Free energy of the Ising ferromagnet on the honeycomb lattice

The infinite honeycomb lattice has sites A and B in each cell (x,y). The bonds are A–B, A–B(−1,0), A–B(0,−1) and their translates, where a bare letter means cell 0. Each site has a spin + or −, and δᵢⱼ is 1 for equal spins and 0 otherwise. The Boltzmann weight has a factor 5^δᵢⱼ for each bond. Up to a shift of the energy's zero, that is H = −ΣJσᵢσⱼ with βJ = 0.805. Z sums these weights on a box of N sites with free boundaries. Bound p = lim (ln Z)/N, which is −βf per site.

Bounds are rounded outwards (lower ones down, upper ones up). Gaps and percentages come from the printed numbers, unless stated otherwise.

Give the states +, − independent probabilities (1/101, 100/101) on every site. By Gibbs–Bogoliubov, p is at least any state's entropy plus its mean log weight, here 0.0555 + 1.4706 ln 5, so p ≥ 2.4223.

Order the sites by y, then x, then letter, and write the weight as a product of one factor W per site, which depends on that site and on a few earlier ones, its shield. Summing over the last site turns its W into a number R(shield), and so on backwards, so each site multiplies Z by between min R and max R. Moving a positive factor from some sites in one W to their translates in another leaves p unchanged, and can make R more even. Each site is numbered 0, and its shield 1, 2, … is the first k of its list, but always includes those before the semicolon, with which it interacts.
A: B(−1,0), B(0,−1); B(1,−1), B(2,−1), B(3,−1), B(−2,0), B(4,−1), B(−3,0), B(5,−1), B(−4,0), B(6,−1)
B: A; B(1,−1), B(−1,0), B(2,−1), B(3,−1), B(−2,0), B(4,−1), B(−3,0), B(5,−1), B(−4,0), B(6,−1)
Shield states are listed up to reversing all spins.

With nothing moved, only the sites that interact with site 0 matter.
A: W = 5^(δ₀₁ + δ₀₂), so R(++) = 25 + 1 = 26, R(+−) = 2×5 = 10.
B: W = 5^δ₀₁, and R = 5 + 1 = 6 always.
Hence 10 × 6 ≤ e^(2p) ≤ 26 × 6, and 2.047 ≤ p ≤ 2.525.

At k = 2, move factors from 1,2 of A to 0,2 of B.
A: W = 5^(δ₀₁ + δ₀₂) · (2/5)^δ₁₂, so R(++) = 10 + 2/5 = 52/5, R(+−) = 2×5 = 10.
B: W = 5^δ₀₁ · (5/2)^δ₀₂, so R(++) = 25/2 + 1 = 27/2, R(+−) = 5 + 5/2 = 15/2.
Hence 10 × 15/2 ≤ e^(2p) ≤ 52/5 × 27/2, and 2.158 ≤ p ≤ 2.473.

At k = 3, move factors from 1,2 of A to 0,2 of B; 2,3 of A to 3,0 of B; 1,2 of B to 0,3 of A and 1,3 of B to 0,1 of A.
A: W = 5^(δ₀₁ + δ₀₂) · (3/8)^δ₁₂ · (10/13)^δ₂₃ · (11/6)^δ₀₃ · (7/6)^δ₀₁, so R(+++) = 9625/624 + 15/52 = 9805/624, R(++−) = 175/16 + 11/16 = 93/8, R(+−+) = 385/36 + 5 = 565/36, R(+−−) = 175/39 + 275/39 = 150/13.
B: W = 5^δ₀₁ · (8/3)^δ₀₂ · (13/10)^δ₀₃ · (6/11)^δ₁₂ · (6/7)^δ₁₃, so R(+++) = 624/77 + 36/77 = 60/7, R(++−) = 80/11 + 39/55 = 439/55, R(+−+) = 39/7 + 16/7 = 55/7, R(+−−) = 5 + 52/15 = 127/15.
Hence 150/13 × 55/7 ≤ e^(2p) ≤ 9805/624 × 60/7, and 2.253 ≤ p ≤ 2.452.

At k = 4, move factors from 1,2 of A to 0,2 of B; 1,3 of A to 0,4 of B; 2,3 of A to 3,0 of B; 1,2 of B to 0,3 of A and 1,3 of B to 0,1 of A.
A: W = 5^(δ₀₁ + δ₀₂) · (4/11)^δ₁₂ · (8/11)^δ₁₃ · (7/9)^δ₂₃ · (13/7)^δ₀₃ · (16/13)^δ₀₁, so R(++++) = R(+++−) = 11.75 + 0.21 = 11.96, R(++−+) = R(++−−) = 11.189 + 0.675 ≈ 11.86, R(+−++) = R(+−+−) = 8.31 + 3.64 = 11.95, R(+−−+) = R(+−−−) = 4.79 + 7.22 = 12.01.
B: W = 5^δ₀₁ · (11/4)^δ₀₂ · (11/8)^δ₀₄ · (9/7)^δ₀₃ · (7/13)^δ₁₂ · (13/16)^δ₁₃, so R(++++) = 10.63 + 0.44 = 11.07, R(+++−) = 8.336, R(++−+) = 10.87, R(++−−) = 8.356, R(+−++) = 9.416, R(+−+−) = 5.223 + 3.072 = 8.295, R(+−−+) = 10.41, R(+−−−) = 9.862.
Hence, rounding outwards, 11.86 × 8.295 ≤ e^(2p) ≤ 12.01 × 11.08, and 2.294 ≤ p ≤ 2.446.

Next, arbitrary moved factors are optimized for each side separately, the lower one by a local search, which tries breaking the symmetry only up to k = 9. The upper bound is then the Markov entropy decomposition, which replaces the entropy per site by that of a site given its shield. Gaps are relative to Δ = p − 1.9002, the gain over uniformly random states, which is 0.526 at the midpoint of the best bounds.
k | shield states | p ≥ | p ≤ | gap/Δ | time
1 | 3 | 2.425 | 2.525 | 19% | 0.1 s
2 | 4 | 2.425 | 2.471 | 8.7% | 0.2 s
3 | 8 | 2.426 | 2.452 | 4.9% | 0.2 s
4 | 16 | 2.4261 | 2.4342 | 1.5% | 0.3 s
5 | 32 | 2.4261 | 2.4317 | 1.1% | 0.3 s
7 | 128 | 2.4261 | 2.4279 | 0.34% | 0.5 s
9 | 512 | 2.42614 | 2.42679 | 0.12% | 2 s
11 | 2,048 | 2.42614 | 2.42644 | 0.057% | 11 s

Adding B(2,−1) for A and B(2,−1) for B at k = 4 divides the gap by 3.2, while adding B(3,−1) for A and B(3,−1) for B at k = 5 removes 31% of it. The table's best lower bound uses factors that break the symmetry as the product state does. The symmetric ones found give only 2.381. The Bethe approximation, 2.42602, lies 0.023% of Δ below the best lower bound. At k = 9, the upper bound is 2.525 with nothing moved, no better with one-site factors, 2.42763 with pairs, no better with triples, 2.42681 with four-site factors and 2.42679 with all. Leaving one site that doesn't interact with site 0 out of a k = 9 shield raises the unrounded upper bound by these shares of Δ: for A, B(1,−1) 1.6%, B(2,−1) 0.39%, B(3,−1) 0.21%, B(−2,0) 0.21%, B(4,−1) 0.054%, B(−3,0) 0.069%, B(5,−1) 0.020%; for B, B(1,−1) 10%, B(−1,0) 0.59%, B(2,−1) 1.3%, B(3,−1) 0.93%, B(−2,0) 0.93%, B(4,−1) 0.38%, B(−3,0) 0.15%, B(5,−1) 0.11%.

The local distribution that attains the k = 11 upper bound has, uncertified, ⟨δᵢⱼ⟩ = 0.970, against 0.980 in the product state. With the weight 5^(δᵢⱼ) changed to w^(δᵢⱼ), w = 100/21 gives p ≤ 2.35572 and w = 21/4 gives p ≤ 2.49761. As p is convex in ln w, with slope (3/2)⟨δᵢⱼ⟩, chords to p ≥ 2.42614 prove 0.962 ≤ ⟨δᵢⱼ⟩ ≤ 0.977, averaged over bonds. For the entropy s = p − (3/2)⟨δᵢⱼ⟩ ln(5) that means 0.067 ≤ s ≤ 0.105, out of ln 2 = 0.693.